A bulk donor with Rashba coupling, in a Zeeman field

In effective atomic units, H = ½p² + 1.5(σ_xp_y − σ_yp_x) − 0.2σ_z − 1/r, with Pauli matrices σ. Enclose E, the lowest level with J_z = L_z + σ_z/2 = 1/2 and even parity in z, in the 3D continuum.

Bounds, including intermediate ones, are rounded outwards (lower ones down, upper ones up), and each ε up to which W ≥ 0 is proved is rounded down. Gaps and percentages come from the printed numbers.

Without the attraction, H₀ has the lowest band ½p² − √((1.5p_y)² + (1.5p_x)² + 0.2²). At its minimum the spin makes an angle with the field whose cosine is 4/45, and the energy is E₀ = −1.5²/2 − 0.2²/4.5 ≈ −1.13389.

Absorbing the coupling into a matrix gauge field costs at most (2.25 + 2.25)/2, so the diamagnetic inequality gives E ≥ −0.5 − 2.25 − 0.2 = −2.95. Giving 0.2p² to the attraction puts its lowest level in this sector, n = 1, at −0.5/0.4. Then the band of H₀ − 0.2p² starts at −1.5²/1.2 − 0.6·0.2²/4.5 ≥ −1.8804. Together, E ≥ −3.1304. From above, the trial function e^(−λr) with nℓ, m, spin = 1s, 0, ↑ has ⟨H⟩ = 0.5λ² − λ − 0.2, and λ = 1 gives E ≤ −0.7.

To prove E ≥ ε, show that H − ε has no negative eigenvalue. For a share t of the kinetic energy, write H − ε = [t(p² + λ²)/2 − 1/r] + W. The bracket is diagonal in the Sturmians, which are Coulomb functions with the common exponent λ and ⟨1/r⟩ = 1. Its entries are tλn − 1, with n = radial nodes + ℓ + 1, so only the first few are negative. If W ≥ 0, then W ≥ WP(PWP)⁻¹PW for any projector P (Aronszajn), and with P on a few Sturmians that leaves a finite matrix. For one function φ, with w = ⟨s, Wφ⟩ on each Sturmian s, the determinant changes sign, so that one negative eigenvalue is lifted, if ⟨φ, Wφ⟩ + Σw²/(tλn − 1) < 0. Sturmians left out of a table have w = 0.

Take t = 0.32, λ = 2.2 and ε = −2.49. Then the band of H₀ − 0.16p² starts at −1.5²/1.36 − 0.68·0.2²/4.5 ≥ −1.66046. That is at least ε + tλ²/2 = −1.7156, so W ≥ 0. For the single Sturmian φ with nℓ, m, spin = 1s, 0, ↑,
  Wφ = [1.496/r + 0.07 + 1.5(σ_xp_y − σ_yp_x) − 0.2σ_z]φ.
The table has each operator's element between s and φ at λ = 1. By scaling, w is their sum with the weights 0.07/2.2 ≈ 0.031818, 1.5 and −0.2/2.2 ≈ −0.090909, plus 1.496 for s = φ.
s (nℓ, m, spin) | overlap | σ_xp_y − σ_yp_x | σ_z | w | tλn − 1 | w²/(tλn − 1)
1s, 0, ↑ | 1 | 0 | 1 | 1.437 | −0.296 | −6.976
2s, 0, ↑ | −√2/2 | 0 | −√2/2 | 0.04178 | 0.408 | 0.0043
2p, 1, ↓ | 0 | −1 | 0 | −1.500 | 0.408 | 5.515
The last column and ⟨φ, Wφ⟩ = 1.437 add up to −0.020 < 0. That lifts the bracket's only negative entry, so E ≥ −2.49.

A mixture φ = Σ c·s does better, at t = 0.28, λ = 2 and ε = −2.2. Then the band of H₀ − 0.14p² starts at −1.5²/1.44 − 0.72·0.2²/4.5 = −1.5689. That covers ε + tλ²/2 = −1.64. With ⟨X⟩ for ⟨s, Xφ⟩ at λ = 2,
  w = ⟨s, Wφ⟩ = 1.44·n·c + 0.2⟨1⟩ + 1.5⟨σ_xp_y − σ_yp_x⟩ − 0.2⟨σ_z⟩.
s (nℓ, m, spin) | c | ⟨1⟩ | ⟨σ_xp_y − σ_yp_x⟩ | ⟨σ_z⟩ | w | tλn − 1 | w²/(tλn − 1)
1s, 0, ↑ | 5 | 2.5000 | −2.0000 | 2.5000 | 4.2000 | −0.44 | −40.091
2p, 1, ↓ | 2 | 2.0000 | −5.0000 | −2.0000 | −0.94000 | 0.12 | 7.3633
3s, 0, ↑ | 0 | 0 | 1.1547 | 0 | 1.7321 | 0.68 | 4.4120
3p, 1, ↓ | 0 | −1.0000 | 0 | 1.0000 | −0.40000 | 0.68 | 0.23529
3d, 0, ↑ | 0 | 0 | −1.6330 | 0 | −2.4495 | 0.68 | 8.8236
Here Σ cw = 19.12 and the last column sums to −19.26. Their total is negative, so E ≥ −2.2.

Now P takes all Sturmians with n ≤ N. The upper bound is Rayleigh–Ritz's in the same shells, with its own λ, and both are checked in interval arithmetic.
N | functions | λ | t | lower | upper | gap/binding | seconds, given λ
1 | 1 | 2.2 | 0.32 | −2.49 | −0.7 | 2.1 | 0.009
2 | 3 | 2.1 | 0.27 | −2.18 | −1.74 | 0.51 | 0.009
3 | 6 | 2 | 0.26 | −2.062 | −1.919 | 0.16 | 0.009
5 | 15 | 2 | 0.25 | −2.0067 | −1.9961 | 0.012 | 0.01
7 | 28 | 2 | 0.248 | −2.00266 | −2.00196 | 8.1e-4 | 0.01
10 | 55 | 2 | 0.248 | −2.0023880 | −2.0023790 | 1.0e-5 | 0.02
14 | 105 | 2 | 0.24 | −2.002384752 | −2.002384723 | 3.3e-8 | 0.02
With E₀ = −2041/1800, the binding energy obeys 0.868495834 ≤ E₀ − E ≤ 0.868495864, and relative gaps use its lower end. The earlier lower bounds fall short of the best upper one by 109% (diamagnetic inequality), 130% (shared kinetic energy), 56% (one-function projection) and 23% (mixture).

Perturbation theory from −1/2 adds −0.2 at first order, and −2.25 (ℓ = 1) at second order. Its total, −2.950, is below the best lower bound by 109% of the binding energy.

Keeping only the lowest angular momenta, at N = 10 and the same λ, with t searched afresh:
max ℓ | its weight in ψ at N = 14 (uncertified) | lower | upper
0 | 0.5286 | −2.44 | −0.6
1 | 0.3608 | −2.15 | −1.82
2 | 0.0796 | −2.048 | −1.948
3 | 0.0236 | −2.014 | −1.990
4 | 0.0056 | −2.0053 | −1.9991

At N = 10 and λ = 2, a small t leaves more Sturmians with tλn < 1, and a large t makes W ≥ 0 fail sooner:
t | 1/(tλ) | W ≥ 0 is proved up to ε = | lower
0.02 | 25.0 | −1.1967 | none found
0.06 | 8.33 | −1.3252 | −2.00257
0.1 | 5.00 | −1.4580 | −2.002425
0.248 | 2.02 | −1.9987 | −2.0023880
0.49 | 1.02 | −3.1905 | −3.20

The best Ritz function's moments (uncertified), with the first trial's in brackets, are ⟨1/r⟩ ≈ 1.40 (1.00), ⟨r⟩ ≈ 1.03 (1.50), ⟨σ_xp_y − σ_yp_x⟩ ≈ −1.67 (0) and ⟨σ_z⟩ ≈ 0.228 (1.00).

Other levels, bounded the same way:
sector | level | lower | upper | level − E ≥ | ≤
J_z = −1/2, even in z | 1 | −1.94557 | −1.94556 | 0.05681 | 0.05683
J_z = 3/2, even in z | 1 | −1.58841 | −1.58839 | 0.41397 | 0.41400
J_z = −3/2, even in z | 1 | −1.57304 | −1.57303 | 0.42934 | 0.42936

Varying the Zeeman field:
Zeeman field | E₀ | binding at least | at most
0 | −1.125 | 0.84027 | 0.84028
0.1 | −2029/1800 | 0.85445 | 0.85446
0.2 | −2041/1800 | 0.86849 | 0.86850
0.4 | −2089/1800 | 0.89587 | 0.89588
0.8 | −2281/1800 | 0.94510 | 0.94511